Order of two Bloch levels at k = (1/2, 0, 0) in a monoclinic lattice with space group P2₁/c

A particle in the infinite continuum has H = −∇² + V, with

V = −0.4 C₁ − 0.5 C₂ + 0.3 C₃
C₁ = cos x
C₂ = cos y cos z
C₃ = sin 2x sin y

The coordinates are the phases bᵢ·r of the cell's reciprocal basis, so ∇² = ∂x² + 0.5∂x∂z + 0.75∂y² + 2∂z², with energies in units of ħ²b₁²/2m. Reciprocal vectors G = (h, j, l) have integer entries, and |G|² = h² + 0.5hl + 0.75j² + 2l².

At Bloch vector k = (1/2, 0, 0), sector A is even under (x, y, z) → (−x, y + π, −z + π) and (x, −y + π, z + π). Sector B is even under (x, −y + π, z + π), and odd under (−x, −y, −z). Bound their lowest levels, E_A and E_B, and Δ = E_B − E_A.

Bounds are rounded outwards (lower ones down, upper ones up). Percentages, and bounds on Δ for this V, come from the printed numbers.

Term by term V ≥ −(0.4×1 + 0.5×1 + 0.3×1) = −1.2, and subdividing the cell proves V ≥ v = −0.913.

Sector A has symmetrized waves of kinetic energy 0.25, 1, 2.25, …, of which eleven are needed.

function | kinetic energy t | mean square
f₁ = cos(x/2) | 0.25 | 1/2
f₂ = sin(x/2) sin y | 1 | 1/4
f₃ = cos(3x/2) | 2.25 | 1/2
f₄ = cos(x/2 − z) cos y | 2.75 | 1/4
f₅ = sin(3x/2) sin y | 3 | 1/4
f₆ = cos(x/2 + z) cos y | 3.25 | 1/4
f₇ = cos(3x/2 − z) cos y | 4.25 | 1/4
f₈ = cos(3x/2 + z) cos y | 5.75 | 1/4
f₉ = cos(5x/2) | 6.25 | 1/2
f₁₀ = sin(5x/2) sin y | 7 | 1/4
f₁₁ = sin(7x/2) sin y | 13 | 1/4

C₁f₁ = (1/2) f₁ + (1/2) f₃
C₂f₁ = (1/2) f₄ + (1/2) f₆
C₃f₁ = (1/2) f₅ + (1/2) f₁₀
Vf₁ = −0.2 f₁ − 0.2 f₃ − 0.25 f₄ + 0.15 f₅ − 0.25 f₆ + 0.15 f₁₀
C₁f₃ = (1/2) f₁ + (1/2) f₉
C₂f₃ = (1/2) f₇ + (1/2) f₈
C₃f₃ = (1/2) f₂ + (1/2) f₁₁
Vf₃ = −0.2 f₁ + 0.15 f₂ − 0.25 f₇ − 0.25 f₈ − 0.2 f₉ + 0.15 f₁₁

So f₁ has energy θ = 0.25 − 0.2 = 0.05, and squared couplings (after normalization) w₃ = 0.2² = 0.04, w₄ = 0.25²/2 = 0.03125, w₅ = 0.15²/2 = 0.01125, w₆ = 0.25²/2 = 0.03125 and w₁₀ = 0.15²/2 = 0.01125. Orthogonal to f₁ and f₃, H ≥ t + v ≥ 1 − 0.913 = 0.087. So E = −0.0065 is a lower bound if the Schur complement of H − E on f₁ and f₃ is nonnegative. Each other function lowers that by at most the product of its couplings over t + v − E, which leaves 1/2 × [[a, b], [b, c]], with
a = 0.0565 − 0.03125/1.8435 − 0.01125/2.0935 − 0.03125/2.3435 − 0.01125/6.0935 ≥ 0.01899
c = 2.2565 − 0.01125/0.0935 − 0.03125/3.3435 − 0.03125/4.8435 − 0.04/5.3435 − 0.01125/12.0935 ≥ 2.11196
b = −0.2
As a > 0 and ac ≥ b², E_A ≥ −0.0065. From above, f₁ + u f₃ has energy (0.05 − 0.4 u + 2.25 u²)/(1 + u²), and u = 0.09 gives E_A ≤ 0.0320.

Sector B starts at t = 0.25, 1, 2.25, …, of which eleven are needed.

function | t | mean square
g₁ = sin(x/2) | 0.25 | 1/2
g₂ = cos(x/2) sin y | 1 | 1/4
g₃ = sin(3x/2) | 2.25 | 1/2
g₄ = sin(x/2 − z) cos y | 2.75 | 1/4
g₅ = cos(3x/2) sin y | 3 | 1/4
g₆ = sin(x/2 + z) cos y | 3.25 | 1/4
g₇ = sin(3x/2 − z) cos y | 4.25 | 1/4
g₈ = sin(3x/2 + z) cos y | 5.75 | 1/4
g₉ = sin(5x/2) | 6.25 | 1/2
g₁₀ = cos(5x/2) sin y | 7 | 1/4
g₁₁ = cos(7x/2) sin y | 13 | 1/4

C₁g₁ = −(1/2) g₁ + (1/2) g₃
C₂g₁ = (1/2) g₄ + (1/2) g₆
C₃g₁ = (1/2) g₅ − (1/2) g₁₀
Vg₁ = 0.2 g₁ − 0.2 g₃ − 0.25 g₄ + 0.15 g₅ − 0.25 g₆ − 0.15 g₁₀
C₁g₃ = (1/2) g₁ + (1/2) g₉
C₂g₃ = (1/2) g₇ + (1/2) g₈
C₃g₃ = (1/2) g₂ − (1/2) g₁₁
Vg₃ = −0.2 g₁ + 0.15 g₂ − 0.25 g₇ − 0.25 g₈ − 0.2 g₉ − 0.15 g₁₁

Here θ = 0.25 + 0.2 = 0.45, and w₃ = 0.2² = 0.04, w₄ = 0.25²/2 = 0.03125, w₅ = 0.15²/2 = 0.01125, w₆ = 0.25²/2 = 0.03125 and w₁₀ = 0.15²/2 = 0.01125. Keeping g₁ and g₃, with E = 0.081 below 1 − 0.913:
a = 0.369 − 0.03125/1.756 − 0.01125/2.006 − 0.03125/2.256 − 0.01125/6.006 ≥ 0.3298
c = 2.169 − 0.01125/0.006 − 0.03125/3.256 − 0.03125/4.756 − 0.04/5.256 − 0.01125/12.006 ≥ 0.2692
b = −0.2
As a > 0 and ac ≥ b², E_B ≥ 0.081. From above, g₁ + u g₃ has energy (0.45 − 0.4 u + 2.25 u²)/(1 + u²), and u = 0.11 gives E_B ≤ 0.429.

So far 0.049 ≤ Δ ≤ 0.4355, which already puts A lower. Now let P project on a sector's n functions of least kinetic energy, listed above or not. Ritz's upper bound ignores the rest. Schur's lower bound keeps the couplings to them, but lowers V to −0.913 among them. Aronszajn's lowers W = V + 0.913 ≥ 0 to WP(PWP)⁻¹PW, and also bounds the second level, which Temple's inequality needs.

sector | n | Ritz (upper) | Schur | Aronszajn | Temple | (upper − best lower)/splitting | time
A | 1 | 0.050 | −0.017 | −0.012 | −3.329 | 16% | 5 ms
A | 3 | 0.032 | −0.006 | −0.004 | −0.046 | 9.1% | 5 ms
A | 7 | 0.0057 | 0.0029 | 0.0030 | −0.0076 | 0.68% | 6 ms
A | 16 | 0.003416 | 0.003327 | 0.003329 | 0.002745 | 0.022% | 5 ms
A | 37 | 0.003353 | 0.003333 | 0.003333 | 0.003151 | 0.0051% | 9 ms
A | 84 | 0.00333457 | 0.00333448 | 0.00333448 | 0.00333297 | 2.3×10⁻⁵% | 23 ms
B | 1 | 0.45 | 0.08 | 0.08 | no bound | 94% | 4 ms
B | 3 | 0.428 | 0.380 | 0.382 | 0.160 | 12% | 4 ms
B | 7 | 0.4005 | 0.3979 | 0.3979 | 0.3648 | 0.66% | 5 ms
B | 16 | 0.39842 | 0.39830 | 0.39830 | 0.39599 | 0.030% | 6 ms
B | 37 | 0.398344 | 0.398317 | 0.398317 | 0.397523 | 0.0068% | 9 ms
B | 84 | 0.39831937 | 0.39831927 | 0.39831927 | 0.39831446 | 2.5×10⁻⁵% | 23 ms

Hence 0.39498470 ≤ Δ ≤ 0.39498489, and A is lower. Among all the levels at this k (uncertified), E_A is band 1 and E_B is band 2.

First-order perturbation theory gives Δ = 0.4. Second order gives 0.05 − 0.04/2 − 0.03125/2.5 − 0.01125/2.75 − 0.03125/3 − 0.01125/6.75 ≈ 0.00133 for A, which is provably too low, by about 0.51% of |Δ|. For B it gives 0.45 − 0.04/2 − 0.03125/2.5 − 0.01125/2.75 − 0.03125/3 − 0.01125/6.75 ≈ 0.40133, which is provably too high, by about 0.76% of |Δ|.

By Hellmann–Feynman, ⟨C⟩ is a level's slope in that term's amplitude. The means in the converged states are uncertified, and the last column is proved.

term | mean in f₁ | in state A | in g₁ | in state B | Δ without the term
C₁ | 1/2 | 0.59 | −1/2 | −0.38 | [−0.000001, 0.000001]
C₂ | 0 | 0.09 | 0 | 0.09 | [0.394, 0.395]
C₃ | 0 | −0.04 | 0 | −0.04 | [0.395, 0.396]